A particle in a wavy disc with the harmonics 1, 2 and 3

A hard wall follows (ρ cos t, ρ sin t), with ρ = 1 + 0.15 cos t + 0.1 cos 2t + 0.05 cos 3t. Bound the lowest eigenvalue λ of the continuum −∇² inside.

Bounds, including those on the sums u and v, are rounded outwards (lower ones down, upper ones up). Percentages come from the printed bounds.

The area is 1.0175π, so Faber–Krahn gives λ ≥ 5.683. In polar coordinates, these two sums solve −∇²ψ = k²ψ exactly, for k = 2.39 and 2.43:

u = J₀(2.39r) + 0.33 J₁(2.39r) cos θ + 0.29 J₂(2.39r) cos 2θ + 0.31 J₃(2.39r) cos 3θ − 0.29 J₄(2.39r) cos 4θ
v = J₀(2.43r) + 0.34 J₁(2.43r) cos θ + 0.31 J₂(2.43r) cos 2θ + 0.29 J₃(2.43r) cos 3θ − 0.26 J₄(2.43r) cos 4θ

Along the part of the wall that symmetry doesn't repeat, with each term rounded to four decimals and left out if that gives zero:

t | r | u on the wall | v on the wall
0° | 1.300 | −0.2942 + 0.0984 + 0.1410 + 0.1016 − 0.0425 = 0.0043 | −0.3091 + 0.0944 + 0.1503 + 0.0975 − 0.0400 = −0.0069
15° | 1.267 | −0.2693 + 0.1048 + 0.1222 + 0.0688 − 0.0197 = 0.0068 | −0.2855 + 0.1016 + 0.1306 + 0.0662 − 0.0185 = −0.0056
30° | 1.180 | −0.1932 + 0.1152 + 0.0695 + 0.0158 = 0.0073 | −0.2118 + 0.1139 + 0.0747 + 0.0149 = −0.0083
45° | 1.071 | −0.0773 + 0.1125 − 0.0499 + 0.0231 = 0.0084 | −0.0977 + 0.1131 − 0.0483 + 0.0219 = −0.0110
60° | 0.975 | 0.0393 + 0.0882 − 0.0608 − 0.0575 + 0.0084 = 0.0176 | 0.0186 + 0.0895 − 0.0660 − 0.0558 + 0.0080 = −0.0057
75° | 0.917 | 0.1152 + 0.0476 − 0.0988 − 0.0353 − 0.0068 = 0.0219 | 0.0949 + 0.0486 − 0.1075 − 0.0343 − 0.0065 = −0.0048
90° | 0.900 | 0.1378 − 0.1117 − 0.0128 = 0.0133 | 0.1176 − 0.1217 − 0.0121 = −0.0162
105° | 0.910 | 0.1245 − 0.0478 − 0.0980 + 0.0346 − 0.0066 = 0.0067 | 0.1042 − 0.0488 − 0.1066 + 0.0337 − 0.0063 = −0.0238
120° | 0.925 | 0.1044 − 0.0915 − 0.0576 + 0.0509 + 0.0070 = 0.0132 | 0.0840 − 0.0933 − 0.0627 + 0.0495 + 0.0067 = −0.0158
135° | 0.929 | 0.0987 − 0.1290 + 0.0364 + 0.0143 = 0.0204 | 0.0783 − 0.1315 + 0.0354 + 0.0136 = −0.0042
150° | 0.920 | 0.1109 − 0.1589 + 0.0573 + 0.0069 = 0.0162 | 0.0905 − 0.1621 + 0.0623 + 0.0066 = −0.0027
165° | 0.906 | 0.1292 − 0.1787 + 0.0975 − 0.0343 − 0.0065 = 0.0072 | 0.1090 − 0.1825 + 0.1062 − 0.0334 − 0.0062 = −0.0069
180° | 0.900 | 0.1378 − 0.1856 + 0.1117 − 0.0477 − 0.0128 = 0.0034 | 0.1176 − 0.1896 + 0.1217 − 0.0464 − 0.0121 = −0.0088

A fine grid with a bound on the second derivative proves u ≥ 0.0033 and v ≤ −0.0020 on the whole wall. As v(0) = 1, a nodal domain of v lies inside, so λ ≤ 2.43² = 5.9049. If u were negative somewhere inside, that nodal domain would have the level 2.39², and so by Faber–Krahn an area of at least 1.012π. For r ≤ 0.1, |Jₘ(x)| ≤ (x/2)ᵐ/m! gives u ≥ J₀(0.239) − 0.042 > 0. The remaining area 1.0075π is too small. So u is positive, and by Barta λ ≥ 2.39² = 5.7121. Linear programs for the coefficients, which must leave a margin for the gaps in the grid, give:

highest order | lower | upper | gap/upper | time
0 | 3.42 | 7.14 | 52% | 0.2 s
1 | 4.63 | 7.14 | 35% | 0.3 s
2 | 5.35 | 6.33 | 15% | 0.4 s
4 | 5.76 | 5.88 | 2.0% | 0.5 s
7 | 5.808 | 5.831 | 0.39% | 0.7 s
11 | 5.8180 | 5.8211 | 0.053% | 1.0 s
17 | 5.81912 | 5.81996 | 0.014% | 1.2 s

The best lower bound, 5.81912, beats Faber–Krahn by 2.4%.